Raising a 2-RDM bound without knowing the answer: 7 electrons in 7 orbitals of NC···H···NH₂ with H1 2.35 Å from C and 1.02 Å from N4

The reacting complex NC···H···NH₂, with H1 2.35 Å from C and 1.02 Å from N4, in a straight line. Its heavy atoms lie in the xy plane. Bond lengths in Å: C–N3 1.14. We keep 7 electrons in 7 localized ROHF/cc-pVDZ orbitals of the doublet, and freeze the other 16. Filled in the mean field: 1 = sp(C), 2 = sp(N4), 3 = πz(C–N3). Half filled: 4 = π(C–N3). Empty: 5 = πz*(C–N3), 6 = π*(C–N3), 7 = σ*(H1–N4).

H = Σ h_pq E_pq + ½ Σ (pq|rs)(E_pq E_rs − δ_qr E_ps), where E_pq = a_p†a_q + b_p†b_q, and a and b annihilate up and down electrons. Our bounds are for this finite model, defined by these rounded integrals, with h_pq = h_qp, (pq|rs) = (qp|rs) = (rs|pq) and all others zero. Repulsion integrals under 2 were replaced by their mean field. All energies are in millihartree.
h11 = −2688, h22 = −1877, h33 = −2655, h44 = −2654, h55 = −2325, h66 = −2336, h77 = −1313, h12 = 7, h14 = −3, h16 = −4, h17 = 83, h24 = 8, h26 = 6, h27 = 41, h35 = −104, h46 = −120
(11|11) = 644, (11|22) = 171, (11|33) = 393, (11|44) = 384, (11|55) = 486, (11|66) = 497, (11|77) = 257, (22|22) = 711, (22|33) = 125, (22|44) = 124, (22|55) = 138, (22|66) = 140, (22|77) = 501, (33|33) = 562, (33|44) = 522, (33|55) = 526, (33|66) = 483, (33|77) = 166, (44|44) = 581, (44|55) = 491, (44|66) = 521, (44|77) = 164, (55|55) = 554, (55|66) = 509, (55|77) = 191, (66|66) = 555, (66|77) = 194, (77|77) = 666
(13|13) = 23, (14|14) = 20, (15|15) = 66, (16|16) = 70, (17|17) = 10, (27|27) = 30, (34|34) = 24, (35|35) = 144, (36|36) = 14, (45|45) = 14, (46|46) = 137, (56|56) = 22
(11|14) = −3, (11|16) = 3, (11|17) = −49, (11|24) = −2, (11|26) = −3, (11|27) = −11, (11|35) = 115, (11|46) = 111, (22|17) = 23, (22|24) = 5, (22|26) = 7, (22|27) = −2, (22|35) = 16, (22|46) = 16, (33|14) = 2, (33|17) = −27, (33|24) = −3, (33|26) = −2, (33|27) = −6, (33|35) = −62, (33|46) = −51, (44|14) = 2, (44|17) = −26, (44|24) = −3, (44|26) = −2, (44|27) = −5, (44|35) = −63, (44|46) = −72, (55|17) = −37, (55|24) = −3, (55|26) = −2, (55|27) = −7, (55|35) = 5, (66|17) = −38, (66|24) = −3, (66|26) = −3, (66|27) = −7, (66|35) = 12, (66|46) = 17, (77|12) = −2, (77|17) = 29, (77|24) = 3, (77|26) = 3, (77|27) = −25, (77|35) = 30, (77|46) = 29
(12|27) = 2, (13|15) = 37, (13|37) = −2, (13|57) = −4, (14|16) = 35, (14|35) = −2, (14|46) = −3, (14|47) = −2, (14|67) = −4, (15|37) = −4, (15|57) = −8, (16|47) = −4, (16|67) = −8, (17|35) = −12, (17|46) = −12, (27|35) = −2, (27|46) = −2, (34|36) = −4, (34|45) = −6, (34|56) = 18, (35|46) = 112, (36|45) = 14, (36|56) = 3, (45|56) = 2

We want a good lower bound on the energy E of the lowest doublet, and will compare with a trial state only at the end. The variational 2-RDM (two-electron reduced density matrix) lower bound, or bootstrap, is a semidefinite program. Its unknowns are the one- and two-body moments (expectation values), and it minimizes ⟨H⟩ under conditions that the true state meets. The moments that it finds, the minimizer, need not be those of any state. They can be taken real, and averaged over spin rotations and the changes of orbitals' signs that leave H unchanged. For an open shell, averaging over rotations makes the program smaller but the bound weaker. We start with the sum rules ⟨N⟩ = 7, ⟨E_pq N⟩ = 7⟨E_pq⟩ and ⟨S²⟩ = ¾, and with ⟨O†O⟩ ≥ 0 for every O that removes two electrons (the P condition), adds two (Q) or moves one (G). At each step we try further conditions, going on to larger ones, up to a limit, if none gains much. We shortlist them by their results, and from that list keep the cheapest that gains at least nine tenths as much as the best.

For orbital 1, say, α1 = a1†a1, β1 = b1†b1, α1′ = 1 − α1, n1 = E11, m1 = 2 − n1, q1 = n1 − 1, S1 is its spin, and z1, s1 and d1 project on zero, single and double occupation. Numbers are computed in floating point unless they are called proved. Proved bounds are rounded outwards. Unproved energies and gains can be off by 1 in their last digit, as we round them so that they add up. Working uses the printed numbers, an expectation value given without working uses the unrounded moments, and a 0 may be a small number rounded.

Step 1. P, Q and G give −10541.214. We show a few of the moments, rounded, in units of 10⁻⁴.
moment | meaning | minimizer
q4 | excess electrons in π(C–N3) | 6087
m1 | holes in sp(C) | 4621
m3 | holes in πz(C–N3) | 3598
m1q4 | holes in sp(C) times excess electrons in π(C–N3) | 3180
m3q4 | holes in πz(C–N3) times excess electrons in π(C–N3) | 2706
m3n5 | holes in πz(C–N3) times electrons in πz*(C–N3) | 1861
S1·S4 | spin correlation of sp(C) and π(C–N3) | −330
S1·S3 | spin correlation of sp(C) and πz(C–N3) | −278
S4·S6 | spin correlation of π(C–N3) and π*(C–N3) | −233
E53² | a pair from πz(C–N3) to πz*(C–N3) | −2690
E53E64 | electrons from πz(C–N3) to πz*(C–N3) and from π(C–N3) to π*(C–N3) | −2559
E64² | a pair from π(C–N3) to π*(C–N3) | −2495

Erdahl's T1 condition is ⟨O†O + OO†⟩ ≥ 0 for any sum O of products of three annihilators. The three-body terms cancel. T2 is like T1, but for products of a creator followed by two annihilators. The negative eigenvalues of the whole T1 matrix, over spin orbitals, add up to −6001 in those units, with most weight on products of the orbitals 135 (15%), 146 (13%), 136 (9%) and 145 (9%). Those of T2 add up to −15089, led by 6†35 (9%), 5†46 (9%), 5†35 (7%) and 6†46 (7%).

To find the numbered tests, we scan thousands of simple inequalities at the minimizer, and pick a few that it breaks, favouring short ones with a large estimated gain.

(1) An odd number of electrons in π(C–N3), πz*(C–N3) and π*(C–N3) leaves a net spin. With Y = q4 − n5 + n6 and T = S4 − S5 + S6, Y + 2Tz is odd, so its square is at least 1, and averaging over rotations gives 3Y² + 4T² ≥ 3.
⟨Y²⟩ = ⟨1 + n5 + n6 − s4 + 2 d5 + 2 d6 − 2 q4n5 + 2 q4n6 − 2 n5n6⟩ = 10000 + 1023 + 1136 − 3574 + 2(429) + 2(417) − 2(306) + 2(−823) − 2(1163) = 5693
⟨T²⟩ = ⟨¾ s4 + ¾ s5 + ¾ s6 − 2 S4·S5 + 2 S4·S6 − 2 S5·S6⟩ = ¾(3574) + ¾(165) + ¾(302) − 2(122) + 2(−233) − 2(−45) ≈ 2411
⟨3Y² + 4T² − 3⟩ = 3(5693) + 4(2411) − 30000 = −3277, which is impossible.

(2) This tests the spins and occupations of π(C–N3), πz*(C–N3) and π*(C–N3) with the T2 operators u = E54a6 and v = E56a4, writing (u,v) for ⟨u†v + vu†⟩.
(u,u) = ⟨½ n5 + ½ n6 − ½ q4n5 + ½ q4n6 − ½ n5n6 − 2 S4·S5⟩ = ½(1023) + ½(1136) − ½(306) + ½(−823) − ½(1163) − 2(122) = −310.5, which is already impossible
(v,v) = ⟨½ n5 + ½ n6 − ½ q4n5 + ½ q4n6 − ½ n5n6 − 2 S5·S6⟩ = ½(1023) + ½(1136) − ½(306) + ½(−823) − ½(1163) − 2(−45) = 23.5
(u,v) = ⟨−¼ n5 − ¼ n6 + ¼ q4n5 − ¼ q4n6 + ¼ n5n6 + S4·S5 − S4·S6 + S5·S6⟩ = −¼(1023) − ¼(1136) + ¼(306) − ¼(−823) + ¼(1163) + 122 − (−233) + (−45) ≈ 343
For O = 2u − v, (O,O) = 4(−310.5) + 23.5 − 4(343) = −2590.5, which is impossible.

(3) The spin of sp(C) can couple to π*(C–N3) only while that holds one electron, and S1·S6 is −¾ in a singlet and ¼ in a triplet. So S1·S6 ≤ ¼ s6.
⟨¼ s6 − S1·S6⟩ = ¼(302) − 141 = −65.5, which is impossible.

Braces limit O to some orbitals. Three sets in braces give the orbitals for each of O's three factors. Doublet or quartet limits O to that spin. We can ask that a few orbitals have a positive reduced density matrix, with only the electron numbers and spins that the other orbitals can complete. Its higher moments are new unknowns, shared with any other condition on those orbitals.
A condition's cost is its number of Lagrange multipliers: one for an equation or inequality, and r(r + 1)/2 for each spin block with r rows, which makes 3724 for P, Q and G. Its least eigenvalue is that of its matrix at the current minimizer, in the moments' units, with a row for each distinct product of operators. Its gain is the rise in the bound when we add it and solve again. A density matrix has a row for each allowed state. Higher moments are chosen to make the least eigenvalue as large as possible, even where kept conditions share them.
To search for good orbitals for a type of condition, we estimate the gains of many choices, solve with up to three of the most promising, and list the best. Other candidates may just take the orbitals of a numbered test. In all we solve with 17 conditions, and list 10.
condition | cost | least eigenvalue | gain
(3) alone | 1 | – | 0.341
(2) with any coefficients | 3 | −526 | 1.561
T1 on {1,4,6} | 37 | −286 | 6.789
(3) for every choice of orbitals | 42 | – | 0.974
T2 on {5}†{3,4}{4,5,6} | 81 | −235 | 4.882
density matrix of {4,5,6} | 105 | −18 | 5.426
density matrix of {1,4,6} | 105 | −18 | 9.262
(1) for every choice of orbitals | 105 | – | 2.717
quartet T1 on {1,2,3,4,5,6} | 210 | −131 | 4.396
density matrices of {1,3,5}, {1,4,6} and {4,5,6} | 315 | −18 | 18.894
We keep the density matrices of {1,3,5}, {1,4,6} and {4,5,6}, and the bound rises to −10522.320.

Step 2. From here on we mostly pick moments that have changed a lot, or that a test below depends on.
moment | meaning | last minimizer | minimizer
m1 | holes in sp(C) | 4621 | 3926
m2n7 | holes in sp(N4) times electrons in σ*(H1–N4) | 68 | 74
m3n5 | holes in πz(C–N3) times electrons in πz*(C–N3) | 1861 | 1225
n5n6 | electrons in πz*(C–N3) times electrons in π*(C–N3) | 1163 | 465
E53E46 | electrons from πz(C–N3) to πz*(C–N3) and from π*(C–N3) to π(C–N3) | 1241 | 975

The negative eigenvalues of T1 add up to −2126, led by 346 (13%), 145 (10%), 136 (10%) and 146 (9%). Those of T2 add up to −3013, led by 5†35 (8%), 6†36 (8%), 6†46 (7%) and 5†36 (7%).

(4) This tests the amplitude for moving two electrons from πz(C–N3) and π*(C–N3) to π(C–N3) and πz*(C–N3) with the T2 operators u = b5†a4a5, v = b5†a3a6 and w = b1†a1a6.
(u,u) = ⟨α4α5β5′ + α4′α5′β5⟩ = ⟨½ n5 − d5 + ⅔ S4·S5⟩ = ½(890) − 245 + ⅔(51) = 234
(v,v) = ⟨α3β5′α6 + α3′β5α6′⟩ = ⟨½ n6 + ¼ m3n5 − ¼ m3n6 − ¼ n5n6 + ⅓ S3·S5 + ⅓ S3·S6 + ⅓ S5·S6⟩ = ½(983) + ¼(1225) − ¼(666) − ¼(465) + ⅓(−171) + ⅓(115) + ⅓(−166) = 441
(w,w) = ⟨α1β1′α6 + α1′β1α6′⟩ = ⟨½ m1 − z1 + ⅔ S1·S6⟩ = ½(3926) − 154 + ⅔(103) ≈ 1878
(u,v) = ⟨a4†a5†a6a3⟩ = ⟨⅙ E43E56 − ⅙ E53E46⟩ = ⅙(−1034) − ⅙(975) ≈ −335
(u,w) = 0
(v,w) = ⟨−a1†b5†b1a3⟩ = ⟨⅙ E53m1 − ⅓ E51E13⟩ = ⅙(836) − ⅓(−461) = 293
For O = 6u + 5v − w, (O,O) = 36(234) + 25(441) + 1878 + 60(−335) − 12(0) − 10(293) = −1703, which is impossible.

(5) An odd number of electrons in sp(C), sp(N4) and σ*(H1–N4) leaves a net spin. With Y = m1 + m2 − n7 − 1 and T = S1 − S2 + S7, Y + 2Tz is odd, so 3Y² + 4T² ≥ 3.
⟨Y²⟩ = ⟨1 − m1 − m2 + 3 n7 + 2 z1 + 2 z2 + 2 d7 + 2 m1m2 − 2 m1n7 − 2 m2n7⟩ = 10000 − 3926 − 62 + 3(37) + 2(154) + 2(14) + 2(16) + 2(6) − 2(73) − 2(74) = 6209
⟨T²⟩ = ⟨¾ s1 + ¾ s2 + ¾ s7 − 2 S1·S2 + 2 S1·S7 − 2 S2·S7⟩ = ¾(3618) + ¾(35) + ¾(5) − 2(1) + 2(−1) − 2(0) = 2739.5
⟨3Y² + 4T² − 3⟩ = 3(6209) + 4(2739.5) − 30000 = −415, which is impossible.

We solve with 28 conditions, and list 12. From a long list like this one we also drop some at random, but never the best of all.
condition | cost | least eigenvalue | gain
(4) alone | 1 | – | 0.239
(5) alone | 1 | – | 0.281
(4) with any coefficients | 6 | −30 | 0.260
density matrix of {1,2,7} | 105 | −1.3 | 0.811
T2 on {5,6}†{3,4}{5,6} | 172 | −26 | 0.125
density matrices of {1,2,7}, {3,4,6} and {3,5,6} | 315 | −7.7 | 1.613
T1 on {1,3,4,5,6} | 875 | −197 | 3.493
density matrix of {3,4,5,6} | 943 | −3.2 | 8.492
T2 on {4,5,6}†{3,4,5,6}{3,4,5,6} | 1347 | −91 | 0.769
density matrices of {1,3,5,6} and {3,4,5,6} | 1886 | −3.2 | 9.730
T1 on {1,3,4,5,6,7} | 2695 | −199 | 3.880
T1 on {5,6,7}{1,4,5,7}{1,2,3,4,5,6} | 3487 | −144 | 3.674
We keep the density matrices of {1,3,5,6} and {3,4,5,6}, and the bound rises to −10512.590.

Step 3. The unit is now 10⁻³.
moment | meaning | last minimizer | minimizer
m1 | holes in sp(C) | 393 | 898
m3 | holes in πz(C–N3) | 367 | 134
s4 | π(C–N3) singly occupied | 391 | 178
E53 | an electron from πz(C–N3) to πz*(C–N3) | 80 | 203
E64 | an electron from π(C–N3) to π*(C–N3) | 139 | 276

The negative eigenvalues of T1 add up to −72, led by 346 (14%), 136 (10%), 146 (8%) and 145 (8%). Those of T2 add up to −106, led by 7†47 (6%), 6†27 (5%), 7†37 (5%) and 7†67 (4%).

T2′ extends T2 by letting each of its two squares add its own single annihilators, on any of the same orbitals, to O.
We solve with 11 conditions, and list 8.
condition | cost | least eigenvalue | gain
density matrices of {1,2,7}, {1,5,7}, {2,5,7} and {2,6,7} | 420 | −0.07 | 0.548
density matrix of {1,3,5,7} | 943 | −0.03 | 0.316
T2 on {2,3,4,5,6,7}†{7}{1,2,4,5,6} | 2295 | −0.98 | 0.196
T1 on {1,2,3,4,6,7} | 2695 | −2.6 | 0.608
all of T1 | 6958 | −5.7 | 1.074
T2′ on {1,3,4,5,6,7}†{1,2,7}{1,2,3,4} | 10530 | −1.6 | 0.551
T2 on {1,2,4,5,6,7}†{1,4,7}{1,2,3,4,5,6} | 22623 | −1.7 | 0.477
T2′ on {1,2,5,6,7}†{1,3,4,7}{1,2,3,4,5,6} | 26040 | −3.7 | 1.444
We keep T2′ on {1,2,5,6,7}†{1,3,4,7}{1,2,3,4,5,6}, and the bound rises to −10511.146.

We stop here, as the conditions' gains have become small next to their total so far.

How much is still missing? The bound has risen by 30.068, while the sum of T2's negative eigenvalues, in units of 10⁻⁴, has gone from −15089 to −361. But that sum can't see what T2 itself misses, so a small one doesn't mean a small gap. To know, we need an upper bound.
A configuration lists the number of electrons in each orbital. The upper bound comes from a trial state, here the lowest doublet eigenvector, at −10509.928. Its main configurations, with their weights rounded down, are 1222000 76.4%, 1221010 9.1%, 1212100 6.3%, 2221000 3.4%, 1202200 1.2%, 1211110 1.0%. So the gap was 31.286 and is now 1.218, with 96% of it closed.

These three additions cost 28241. Leaving out each addition in turn would lose 0.549, 3.609 and 1.444. For comparison, P, Q and G would leave 10.038 with all of T1 at a cost of 6958, or 1.758 with all of T2′ at a cost of 74781.

For the member of the multiplet with Sz = S, which S₊ annihilates, instead of the average over rotations, P, Q and G alone would cost 10675 and leave an energy gap of 13.290.

For the conditions that we kept, the Lagrange multipliers write H as a constant plus terms with nonnegative expectation values (a sum-of-squares certificate, too long to print). Rounding them and the trial state, checking in exact arithmetic and rounding the result outwards proves −10511.146 ≤ E ≤ −10509.927.
Evaluating the certificate in the trial state shows where the remaining gap is, rounded so as to add up: 0.089 in P, 0.070 in Q, 0.224 in G, 0.134 in the density matrices of {1,3,5}, {1,4,6} and {4,5,6}, 0.206 in the density matrices of {1,3,5,6} and {3,4,5,6} and 0.495 in T2′ on {1,2,5,6,7}†{1,3,4,7}{1,2,3,4,5,6}.